Two proposed lower bounds for 6 electrons (5 up, 1 down) in a 2D trap

In the 2D continuum and in oscillator units, 6 electrons (5 up, 1 down) have H = Σ (pᵢ² + rᵢ²)/2 + Σ 3/rᵢⱼ, with 15 pairs. E is the lowest energy.
Test these claims.
(a) The oscillator shells give at least 12, and by convexity the classical potential energy is at least 67.5/18^(1/3), so E ≥ 12 + 67.5/18^(1/3).
(b) The ground state without repulsion, at 12, has a mean rᵢⱼ² of 4.4. By Jensen's inequality E ≥ 12 + 45/√4.4.

Final and intermediate bounds are rounded outwards (lower ones down, upper ones up) unless marked otherwise, with their coefficients rounded in the safe direction. The gap comes from the printed bounds.

1. A determinant. Fill the unit oscillator's orbitals, labelled by right and left circular quanta: (0,0) (1,0) (0,1) (2,0) (0,2) for spin up; (0,0) for spin down. The pair distribution follows from the form factors ⟨a|e^(ik·r)|b⟩, quoted without e^(−x/2), where x = k²/2. Each mode contributes the Laguerre polynomial Lₙ(y) on the diagonal, and the squared modulus (m!/n!)y^(n−m)[Lₘ^(n−m)(y)]² between m < n quanta, with y = x/2. The squared form factors between different orbitals are x/2 for (0,0)(1,0), (0,0)(0,1); x²/8 for (0,0)(2,0), (0,0)(0,2); x²/4 for (1,0)(0,1); x − x²/2 + x³/16 for (1,0)(2,0), (0,1)(0,2); x³/16 for (1,0)(0,2), (0,1)(2,0); x⁴/64 for (2,0)(0,2).
The diagonal form factors sum to 6 − 3x + x²/4, whose square is 36 − 36x + 12x² − 3x³/2 + x⁴/16.
Exchange removes the sum of all squared moduli, 5 + 2x² + x⁴/16 (spin up) and 1 (spin down).
Halving the rest, Σ⟨e^(ik·rᵢⱼ)⟩ = (15 − 18x + 5x² − 3x³/4)e^(−x). By Fourier transformation, xʲe^(−x) adds to ⟨rˢ⟩ the Gaussian's value times (−s/2)(1 − s/2)…(j − 1 − s/2).
In Σ⟨1/rᵢⱼ⟩ the powers of x count as 1, 1/2, 3/4, 15/8 times √(π/2), which gives (15 − 9 + 15/4 − 45/32)·√(π/2) ≤ 10.458.
No particle can lose a quantum, so the centre of mass is in its ground state, and the relative motion has the oscillator energy 6 + 5 = 11, half of it kinetic.

2. The upper bound. Stretching only the relative coordinates by t gives ⟨H⟩ ≤ 1 + 11/(2t²) + 11t²/2 + 31.374/t. At t = 1.5, E ≤ 36.74.

3. A bound that holds. 1/r is convex in r², so 1/r ≥ 3/(2d) − r²/(2d³) for any d > 0, which leaves a solvable oscillator. The sum of rᵢⱼ² is the particle number times the sum of squared distances from the centre of mass, so only the relative modes soften, to a frequency Ω. Here Ω² = 1 − 18/d³ and the constant is 67.5/d. Filling shells, the relative modes give at least 11Ω. At and near the optimized d:
d = 2.9: Ω = √(1 − 18/2.9³) ≥ 0.5118 and E ≥ 1 + 11·0.5118 + 67.5/2.9 ≥ 29.90
d = 3.6: Ω = √(1 − 18/3.6³) ≥ 0.7837 and E ≥ 1 + 11·0.7837 + 67.5/3.6 ≥ 28.37

4. The claims.
(a) comes to 37.75 (rounded down), and is false: the trial state lies at least 1.01 below it. Both numbers use the whole trap.
(b) comes to about 33.45, which the bounds here don't decide. The argument fails. Jensen's inequality needs the mean rᵢⱼ² of the interacting state, which is free to expand.

Result: 29.90 ≤ E ≤ 36.74. The gap is 27.6% of the trial energy's rise above the free level, 36.74 − 12 = 24.74.